Density-matrix conditions for a C₁₀H₁₀ non-Kekulé diradical with one pentagon in the Hubbard model

The molecule is C₁₀H₁₀, with the SMILES [CH2]C([CH2])=C1C=CC(C=C)=C1. Its 10 carbons, numbered in that order, have one π orbital each, and the 10 bonds are 1–2–3, 4–5–6–7–8–9, 2–4, 4–10 and 7–10. The Hamiltonian is H = −t Σ hᵢⱼ + U Σ nᵢ↑nᵢ↓, where hᵢⱼ = Σσ (c†ᵢσ cⱼσ + h.c.) hops along a bond. Here t = 1 and U = 4, so energies are in units of t.

We bound E₀, the lowest energy of this finite lattice model with 10 π electrons and any spin, by minimizing ⟨H⟩ under conditions that every two-electron density matrix obeys. The dual solutions are verified in interval arithmetic.

Bounds are rounded outwards (lower ones down, upper ones up, after a tiny safety margin that can shift even round values). Gaps, gains and their percentages come from the printed numbers.

The Hückel levels are −2.285, −1.691, −1.118, −0.580, −0.386, 0, 0.871, 1.191, 1.914 and 2.084, so 10 free electrons close a shell below a gap of 0.386. The best determinant found, with Sᶻ = 1, gives E₀ ≤ −4.276 and a Lanczos vector of spin 1 over 63,504 determinants gives E₀ ≤ −5.353, a correlation energy of 1.077.

Averaged over spin rotations and the symmetry (1↔3), the one- and two-electron density matrices have 1883 distinct entries, which fix ⟨H⟩ and are tied by ⟨Σnᵢ⟩ = 10 and ⟨c†c(Σnᵢ − 10)⟩ = 0. Condition D asks for ⟨A†A⟩ ≥ 0 for every combination A of products cc, which gives blocks of 55 singlet and 45 triplet pairs. Alone, it lets all 45 electron pairs take the ground state of two electrons with the one-body terms divided by 9. That energy is at least −0.4575 for a singlet and −0.4418 for a triplet, so E₀ ≥ 45×(−0.4575) = −20.5875. This puts 8.21 electrons in one orbital.

Q does the same for c†c†, and G for c†c less a constant, with 100 charge and 100 spin operators. T1 and T2 ask for ⟨A†A + AA†⟩ ≥ 0 with A made of ccc or of c†cc, in which three-electron terms cancel. Here their terms lie on at most two atoms or on one of the 13 connected triples. Symmetry splits the blocks further.

conditions | largest block | seconds | E₀ ≥ | gap/correlation energy
DQ | 46 | 3.2 | −7.929 | 239%
DG | 82 | 8.5 | −5.972 | 57%
DQG | 82 | 9.5 | −5.898 | 51%
DQG + T1 | 96 | 12 | −5.759 | 38%
DQG + T2 terms within a bond | 82 | 10 | −5.898 | 51%
DQG + T2 terms on any two atoms | 228 | 17 | −5.737 | 36%
DQG + T1 + T2 | 297 | 36 | −5.636 | 26%

The optima found violate the missing conditions by these lowest eigenvalues, for A with a unit vector of coefficients over distinct products of spin orbitals.

optimum | Q (singlet, triplet) | G (charge, spin) | T1 (spin ½, 3/2) | T2 (spin ½, 3/2)
D | −3.8, −3.8 | −13, −33 | −3.0, −2.4 | −18, −17
DQ | imposed | −0.60, −0.53 | −0.11, −0.067 | −0.63, −0.62
DG | −0.090, −0.0032 | imposed | −0.050, −0.030 | −0.071, −0.038
DQG | imposed | imposed | −0.016, −0.026 | −0.031, −0.037
DQG + T1 | imposed | imposed | imposed | −0.031, −0.032

A most violated T2 operator at the DQG optimum has 0%, 69% and 31% of its weight on one, two and three atoms. Of the 0.262 that T1 and T2 gain together, T1 alone brings 53% and T2 within bonds 0%. Taking one block out of DQG lowers its unrounded bound by 0.328 for G's spin block, 0.116 for G's charge block, 0.073 for D's singlets, 0.073 for Q's singlets and 0.001 for D's triplets, and by under 0.001 for Q's triplets. Some of the uncertified optimal moments compare with the symmetry-averaged trial state's as follows.

moment | DQ | DQG | all five | trial state
⟨n₁⟩ | 0.997 | 0.995 | 0.996 | 0.997
⟨n₂⟩ | 0.996 | 0.990 | 0.994 | 0.993
⟨n₄⟩ | 1.004 | 1.005 | 1.003 | 0.989
⟨n₅⟩ | 1.008 | 1.009 | 1.007 | 1.013
⟨n₆⟩ | 1.009 | 1.009 | 1.007 | 1.008
⟨n₁↑n₁↓⟩ | 0.034 | 0.049 | 0.052 | 0.054
⟨n₂↑n₂↓⟩ | 0.064 | 0.107 | 0.119 | 0.119
⟨n₄↑n₄↓⟩ | 0.056 | 0.100 | 0.113 | 0.105
⟨n₅↑n₅↓⟩ | 0.056 | 0.090 | 0.097 | 0.105
⟨n₆↑n₆↓⟩ | 0.057 | 0.090 | 0.096 | 0.101
⟨h₁₂⟩ | 1.113 | 0.967 | 0.964 | 0.957
⟨h₂₄⟩ | 0.617 | 0.761 | 0.771 | 0.749
⟨h₄₅⟩ | 0.828 | 0.818 | 0.832 | 0.583
⟨h₄,₁₀⟩ | 1.057 | 0.911 | 0.923 | 0.944
⟨h₅₆⟩ | 1.210 | 1.045 | 1.042 | 1.315
⟨S₁·S₂⟩ | −0.859 | −0.361 | −0.341 | −0.325
⟨S₂·S₄⟩ | −0.242 | −0.196 | −0.179 | −0.181
⟨S₄·S₅⟩ | −0.483 | −0.247 | −0.242 | −0.087
⟨S₄·S₁₀⟩ | −0.715 | −0.298 | −0.293 | −0.287
natural occupation 4 | 1.580 | 1.442 | 1.417 | 1.626
natural occupation 5 | 1.279 | 1.244 | 1.233 | 1.031
natural occupation 6 | 0.998 | 0.987 | 0.997 | 1.000
natural occupation 7 | 0.153 | 0.337 | 0.335 | 0.354

As U varies, the first three rungs give these lower bounds.

U | best determinant | trial spin | E₀ ≤ | DQ | DG | DQG | last gap/correlation energy
−4 | −24.313 | 0 | −25.604 | −180.001 | −26.061 | −25.994 | 30%
1 | −9.485 | 0 | −9.662 | −10.203 | −9.743 | −9.717 | 31%
2 | −7.260 | 1 | −7.821 | −9.193 | −8.132 | −8.065 | 43%
4 | −4.276 | 1 | −5.353 | −7.929 | −5.972 | −5.898 | 51%
8 | −2.222 | 1 | −3.058 | −6.418 | −3.776 | −3.720 | 79%
16 | −1.121 | 1 | −1.592 | −4.798 | −2.127 | −2.098 | 107%